The total spin of the ground state of a Heisenberg magnet on an open chain of six sites

Site i has spin sᵢ and spin vector Sᵢ (ħ = 1). How large can the total spin of a ground state be, and how much does a larger spin cost?
  (a) H = 3S₁·S₂ + 2S₂·S₃ + S₃·S₄ + 2S₄·S₅ + 3S₅·S₆, with spin 1/2 on sites 1, 3, 4 and 6; 3/2 on sites 2 and 5
  (b) H = 2S₁·S₂ + S₂·S₃ + S₃·S₄ + S₄·S₅ + 2S₅·S₆, with all spins 1/2

Bounds are rounded outwards (lower ones down, upper ones up). Percentages come from the rounded numbers as printed.

(a) First take the state with
  S₁ + S₃ (spin 1) and S₂ coupled to spin 1/2 down, with scalar product −5/2 and ⟨S₁ᶻ⟩ = ⟨S₃ᶻ⟩ = 1/6, ⟨S₂ᶻ⟩ = −5/6
  S₄ + S₆ (spin 1) and S₅ coupled to spin 1/2 up, with scalar product −5/2 and ⟨S₄ᶻ⟩ = ⟨S₆ᶻ⟩ = −1/6, ⟨S₅ᶻ⟩ = 5/6
In a group of sites at its largest spin p, Sᵢ acts as sᵢ/p times the group's spin, and an inner bond gives sᵢsⱼ. The moments follow from a rule: if spins p and q are coupled to total spin S with Sᶻ = S, the first has the mean z component [S(S+1) + p(p+1) − q(q+1)]/(2S + 2). A bond between separate factors of the state gives ⟨Sᵢᶻ⟩⟨Sⱼᶻ⟩. This gives ⟨H⟩ = 3·(−5/4) + 2·(−5/4) + (1/6)·(−1/6) + 2·(−5/4) + 3·(−5/4) = −451/36 ≤ −12.5277.

If the spins of two groups of sites add up to p ≥ q, the scalar product of their spin vectors is at least −q(p + 1). Two groups of sites whose spins add up to p and q have, at total spin S, a scalar product of at least [S(S+1) − p(p+1) − q(q+1)]/2. When a block's field μ equals one of its allowed values of S, S(S+1)/2 − μS is least there. A multiplet of spin 2 or more has a member with Σᵢ Sᵢᶻ ≥ 2. On it, write H as the sum of the left sides in
  S₁·S₂ ≥ −(1/2)·(5/2) = −5/4
  S₃·S₄ ≥ −(1/2)·(3/2) = −3/4
  S₅·S₆ ≥ −5/4
  2[S₂·(S₁ + S₃) − (3/2)(S₁ + S₂ + S₃)ᶻ] ≥ 2[(15/4 − 15/4 − 2)/2 − 9/4] = −13/2
  2[S₅·(S₄ + S₆) − (3/2)(S₄ + S₅ + S₆)ᶻ] ≥ −13/2
  3Σᵢ Sᵢᶻ ≥ 6
The shared terms add up: 1 + 2 = 3 for S₁·S₂, S₅·S₆; −2·(3/2) + 3 = 0 for S₂ᶻ, S₁ᶻ, S₃ᶻ, S₅ᶻ, S₄ᶻ, S₆ᶻ. So its energy is at least −41/4 = −10.25.

Every ground state therefore has spin at most 1, and reaching spin 2 costs at least −41/4 + 451/36 = 41/18 ≥ 2.2777. Numerically (uncertified) the two energies are −12.615 and −9.503, so that is 73% of the true cost.

(b) First take 4a − b − c, where a = (1,2)(3,4)(5,6), b = (1,2)(3,6)(4,5), c = (1,4)(2,3)(5,6) are products of singlets (↑↓ − ↓↑)/√2. Between two of them, Sᵢ·Sⱼ is −3/4 or 3/4 times the overlap if their bonds link i to j in an odd or even number of steps, and otherwise 0. So
  ⟨a|H|a⟩ = (3/4)(−2 − 1 − 2) = −15/4
  ⟨a|b⟩ = −1/2, ⟨a|H|b⟩ = (−3/8)(−2 − 1 − 1 − 2) = 9/4
  ⟨a|c⟩ = −1/2, ⟨a|H|c⟩ = (−3/8)(−2 − 1 − 1 − 2) = 9/4
  ⟨b|H|b⟩ = (3/4)(−2 − 1) = −9/4
  ⟨b|c⟩ = 1/4, ⟨b|H|c⟩ = (3/16)(−2 − 1 − 1 − 1 − 2) = −21/16
  ⟨c|H|c⟩ = (3/4)(−1 − 2) = −9/4
and ⟨H⟩ = [16·(−15/4) − 8·(9/4) − 8·(9/4) − 9/4 + 2·(−21/16) − 9/4]/[16 − 8·(−1/2) − 8·(−1/2) + 1 + 2·(1/4) + 1] = −825/212 ≤ −3.8915.

A multiplet of spin 1 or more has a member with Σᵢ Sᵢᶻ ≥ 1. On it, write H as the sum of the left sides in
  S₁·S₂ − (S₁ + S₂)ᶻ ≥ (2 − 2·(3/4))/2 − 1 = −3/4
  S₃·S₄ − (S₃ + S₄)ᶻ ≥ −3/4
  S₅·S₆ − (S₅ + S₆)ᶻ ≥ −3/4
  S₂·(S₁ + S₃) ≥ −(1/2)·2 = −1
  S₅·(S₄ + S₆) ≥ −1
  Σᵢ Sᵢᶻ ≥ 1
Here 1 + 1 = 2 for S₁·S₂, S₅·S₆; −1 + 1 = 0 for S₁ᶻ, S₂ᶻ, S₃ᶻ, S₄ᶻ, S₅ᶻ, S₆ᶻ. So its energy is at least −13/4 = −3.25.

Every ground state therefore has spin 0, and reaching spin 1 costs at least −13/4 + 825/212 = 34/53 ≥ 0.6415. Numerically the two energies are −3.897 and −3.055, so that is 76% of the true cost.